The ¹I terms of f⁴ with contact repulsion: a test of Hund's first rule by pair counting

Four spin-½ fermions occupy the 14 states of one l = 3 shell, without spin–orbit coupling. With n_λ the number of pairs of orbital angular momentum λ,
H = 100 n₀ + 27 n₂ + 18 n₄ + 23 n₆,
scaled and rounded from a contact repulsion. Bound E, the lowest of the three ¹I terms, and compare it with the term that Hund's rules pick.

Bounds are rounded outwards (lower ones down, upper ones up). Gaps and percentages come from the printed numbers.

Hund's term ⁵I occurs once and contains the determinant with m = 3, 2, 1, 0 up. That has n₁ = 3/7, n₃ = 5/3 and n₅ = 82/21, so E(⁵I) = 0.

Minimizing ⟨H⟩ over mean n_λ ≥ 0, under conditions that every state obeys, bounds E from below. Of the 6 pairs, spin 0 makes Y = n₁ + n₃ + n₅ = S(S + 1)/2 + 3·4·2/8 = 3 triplets. L = 6 fixes X = 2 n₁ + 6 n₂ + 12 n₃ + 20 n₄ + 30 n₅ + 42 n₆ at 42 + 4·2·12 = 138. So E ≥ 54.0, at n₃ = 2/3, n₄ = 3 and n₅ = 7/3. The squares of the charge and spin multipoles of rank k ≤ 6 can't be negative: G_k = 4 + 2 Σ R_k n_λ ≥ 0 and G′_k = 12 + 2 (Σ_(λ odd) − 3 Σ_(λ even)) R_k n_λ ≥ 0, with the 6j symbol R_k = 7(−1)^λ{3 3 λ; 3 3 k}. With v particles unpaired (the seniority), the quasi-spin Casimir gives n₀ = (4 − v)(12 − v)/28. The levels divide into 1 with v = 2 and 2 with v = 4, so n₀ ≤ 5/7.

Each step imposes the violated condition that raises the bound most.
1. G₂ = 4 + (60 n₀ + 45 n₁ + 19 n₂ − 10 n₃ − 30 n₄ − 25 n₅ + 25 n₆)/30 is −7/6 there. Imposing G₂ ≥ 0 gives E ≥ 54.6, at n₁ = 15/28, n₄ = 63/22, n₅ = 69/28 and n₆ = 3/22.
Now all 12 hold. The linear program's multipliers give a certificate, in which no term after the first is negative in this sector. Using Σ n_λ = 6,
H = 1203/22 + (882/11) n₀ + (92/11) n₂ + (15/11) n₃ + (15/11) G₂ − (213/11) (Y − 3) + (5/44) (X − 138) ≥ 1203/22.

The best ¹I vector in 14 determinants, with n_λ ≈ 3×10⁻⁶, 0.72, 0.07, 0.69, 1.94, 1.59, 0.99, gives E ≤ 59.6. Its excess of 5.0 over 54.6 comes from the certificate's terms (multiplier times value in the unrounded state), led by (15/11)·2.46 for G₂ (67%), (15/11)·0.694 for n₃ (19%) and (92/11)·0.0740 for n₂ (12%). The other 2% is rounding. The linear program (2 ms) leaves a gap of 8.4% of 59.6, that vector's distance to ⁵I. For O cubic in the fermion operators, O†O + OO† ≥ 0 has no three-body part. These T1 and T2 conditions (80 ms) raise the bound to 57.4 (gap 3.7%).
So 57.4 ≤ E − E(⁵I) ≤ 59.6, with the lower bound from the run with T1 and T2, whose own certificate isn't printed. The ¹I terms obey Hund's first rule, as the sum rules already show.

Lower and upper bounds on the lowest term of each of these types, measured from ⁵I:
term | how many | linear program | + T1, T2 | at most
¹S | 2 | 54.0 | 54.0 | 72.7
¹D | 4 | 54.0 | 54.2 | 55.4
¹F | 1 | 54.0 | 54.7 | 63.2
¹G | 4 | 54.0 | 55.4 | 60.9
¹H | 2 | 54.0 | 56.3 | 64.1
¹I | 3 | 54.6 | 57.4 | 59.6
¹K | 1 | 56.2 | 58.7 | 64.1
¹L | 2 | 58.0 | 60.3 | 62.1
¹N | 1 | 66.7 | 66.7 | 66.8